Sharing out the kinetic energy in Li₂He₂H₄¹³⁺ as a piece of the face-centred cubic lattice

Nuclei 1–8, of charges 2, 3, 1, 1, 1, 1, 2, 3, are fixed at (0,0,1), (0,1,0), (1,0,0), (1,2,0), (2,0,1), (2,2,1), (3,0,0) and (3,1,1), in units of 0.5/√2. An electron in ℝ³, at distances r₁, …, r₈ from them, has H = −½Δ − 2/r₁ − 3/r₂ − 1/r₃ − 1/r₄ − 1/r₅ − 1/r₆ − 2/r₇ − 3/r₈ in atomic units. How well do fragments of fewer than 8 nuclei bound its ground energy E from below?

Bounds are rounded outwards (lower ones down, upper ones up). Gaps, and the percentages of them closed, come from the printed bounds.

The point group C₂ makes the sites within {1,7}, {2,8}, {3,5} and {4,6} equivalent. The distances are
site | to 1 | to 2 | to 3 | to 4 | to 5 | to 6 | to 7 | to 8
1 | 0 | 0.5 | 0.5 | 0.866 | 0.707 | 1 | 1.12 | 1.12
2 | 0.5 | 0 | 0.5 | 0.5 | 0.866 | 0.866 | 1.12 | 1.12
3 | 0.5 | 0.5 | 0 | 0.707 | 0.5 | 0.866 | 0.707 | 0.866
4 | 0.866 | 0.5 | 0.707 | 0 | 0.866 | 0.5 | 1 | 0.866

If H is an average of Hamiltonians with charges on fewer sites, E is at least the average of their ground energies, since H's ground state is a trial state for each of these fragments. If each fragment's weight is shared among its images under C₂, it's enough to match the total charges 4 on {1,7}, 6 on {2,8}, 2 on {3,5} and 2 on {4,6}. Single atoms do best with charge 14 each and the weights 2/7, 3/7, 1/7 and 1/7, which gives E ≥ −98. For more sites, a search with linear programs picks weights, and charges in steps of 1. Beyond pairs it skips some sets of sites, favouring the most spread out. Pairs are certified in spheroidal coordinates, larger fragments by Birman–Schwinger.

With nearest-neighbour pairs:
−½Δ − 7/r₁ − 7/r₂ (sites 0.5 apart) ≥ −41.49, weight 3/7
−½Δ − 7/r₁ − 7/r₃ (sites 0.5 apart) ≥ −41.49, weight 1/7
−½Δ − 7/r₂ − 7/r₃ (sites 0.5 apart) ≥ −41.49, weight 1/7
−½Δ − 7/r₂ − 7/r₄ (sites 0.5 apart) ≥ −41.49, weight 2/7
The charges add up: (3/7)(7) + (1/7)(7) = 4 on {1,7}; (3/7)(7) + (1/7)(7) + (2/7)(7) = 6 on {2,8}; (1/7)(7) + (1/7)(7) = 2 on {3,5}; (2/7)(7) = 2 on {4,6}. So E ≥ −(3/7)(41.49) − (1/7)(41.49) − (1/7)(41.49) − (2/7)(41.49) ≥ −41.49.

With all pairs:
−½Δ − 7/r₁ − 7/r₇ (sites 1.12 apart) ≥ −30.91, weight 2/7
−½Δ − 7/r₂ − 7/r₈ (sites 1.12 apart) ≥ −30.91, weight 3/7
−½Δ − 7/r₃ − 7/r₆ (sites 0.866 apart) ≥ −33.15, weight 2/7
The charges add up: (2/7)(14) = 4 on {1,7}; (3/7)(14) = 6 on {2,8}; (2/7)(7) = 2 on {3,5}; (2/7)(7) = 2 on {4,6}. So E ≥ −(2/7)(30.91) − (3/7)(30.91) − (2/7)(33.15) ≥ −31.55.

With triples:
−½Δ − 4/r₁ − 5/r₂ − 6/r₈ (sites 0.5, 1.12, 1.12 apart) ≥ −27.21, weight 3/38
−½Δ − 5/r₁ − 5/r₄ − 5/r₇ (sites 0.866, 1.12, 1 apart) ≥ −24.42, weight 6/19
−½Δ − 5/r₁ − 4/r₄ − 5/r₈ (sites 0.866, 1.12, 0.866 apart) ≥ −22.70, weight 2/19
−½Δ − 4/r₂ − 4/r₃ − 5/r₈ (sites 0.5, 1.12, 0.866 apart) ≥ −23.17, weight 17/38
−½Δ − 5/r₂ − 4/r₃ − 6/r₈ ≥ −28.04, weight 1/19
The charges add up: (3/38)(4) + (6/19)(10) + (2/19)(5) = 4 on {1,7}; (3/38)(11) + (2/19)(5) + (17/38)(9) + (1/19)(11) = 6 on {2,8}; (17/38)(4) + (1/19)(4) = 2 on {3,5}; (6/19)(5) + (2/19)(4) = 2 on {4,6}. So E ≥ −(3/38)(27.21) − (6/19)(24.42) − (2/19)(22.70) − (17/38)(23.17) − (1/19)(28.04) ≥ −24.10.

With quadruples:
−½Δ − 2/r₁ − 4/r₂ − 2/r₆ − 4/r₈ (sites 0.5, 1, 1.12, 0.866, 1.12, 0.5 apart) ≥ −18.80, weight 5/116
−½Δ − 3/r₁ − 3/r₂ − 3/r₇ − 3/r₈ (sites 0.5, 1.12, 1.12, 1.12, 1.12, 0.5 apart) ≥ −17.50, weight 39/116
−½Δ − 2/r₁ − 3/r₃ − 3/r₄ − 4/r₈ (sites 0.5, 0.866, 1.12, 0.707, 0.866, 0.866 apart) ≥ −18.64, weight 1/58
−½Δ − 4/r₁ − 3/r₃ − 4/r₄ − 5/r₈ ≥ −26.29, weight 27/58
−½Δ − 4/r₂ − 4/r₃ − 5/r₈ (sites 0.5, 1.12, 0.866 apart) ≥ −23.17, weight 4/29
The charges add up: (5/116)(2) + (39/116)(6) + (1/58)(2) + (27/58)(4) = 4 on {1,7}; (5/116)(8) + (39/116)(6) + (1/58)(4) + (27/58)(5) + (4/29)(9) = 6 on {2,8}; (1/58)(3) + (27/58)(3) + (4/29)(4) = 2 on {3,5}; (5/116)(2) + (1/58)(3) + (27/58)(4) = 2 on {4,6}. So E ≥ −(5/116)(18.80) − (39/116)(17.50) − (1/58)(18.64) − (27/58)(26.29) − (4/29)(23.17) ≥ −22.45.

All 8 nuclei together, with 9 Sturmian shells each, give −20.998 ≤ E ≤ −20.934 in 3.2 s. Gaps are measured from −20.934.
fragments | site sets tried | lower | gap/(−E) | previous gap closed | added time
atoms | 4 | −98 | 368% | – | –
nearest-neighbour pairs | 6 | −41.49 | 98% | 73% | 0.1 s
all pairs | 16 | −31.55 | 51% | 48% | 0.4 s
triples | 16 | −24.10 | 15% | 70% | 18 s
quadruples | 13 | −22.45 | 7.2% | 52% | 28 s

By weight, the chosen pairs are 1.05 apart, against 0.758 over all 28 pairs. Searching again without one pair and its equivalents takes −31.55 to −31.87 for {2,8}, −31.80 for {3,6} and −31.55 for {1,7}. The pair bound lets each fragment choose its own state, with these uncertified moments:
state | ⟨−½Δ⟩ | ⟨1/r⟩ at 1,7 | ⟨1/r⟩ at 2,8 | ⟨1/r⟩ at 3,5 | ⟨1/r⟩ at 4,6
{1,7}, charges 7, 7 | 23.8 | 3.91 | – | – | –
{2,8}, charges 7, 7 | 23.8 | – | 3.91 | – | –
{3,6}, charges 7, 7 | 22.5 | – | – | 3.98 | 3.98
all 8 | 5.2 | 1.67 | 1.99 | 2.07 | 1.67
On average they pay 23.4 of kinetic energy for 55.0 of attraction, where the real state pays 5.2 for 26.1.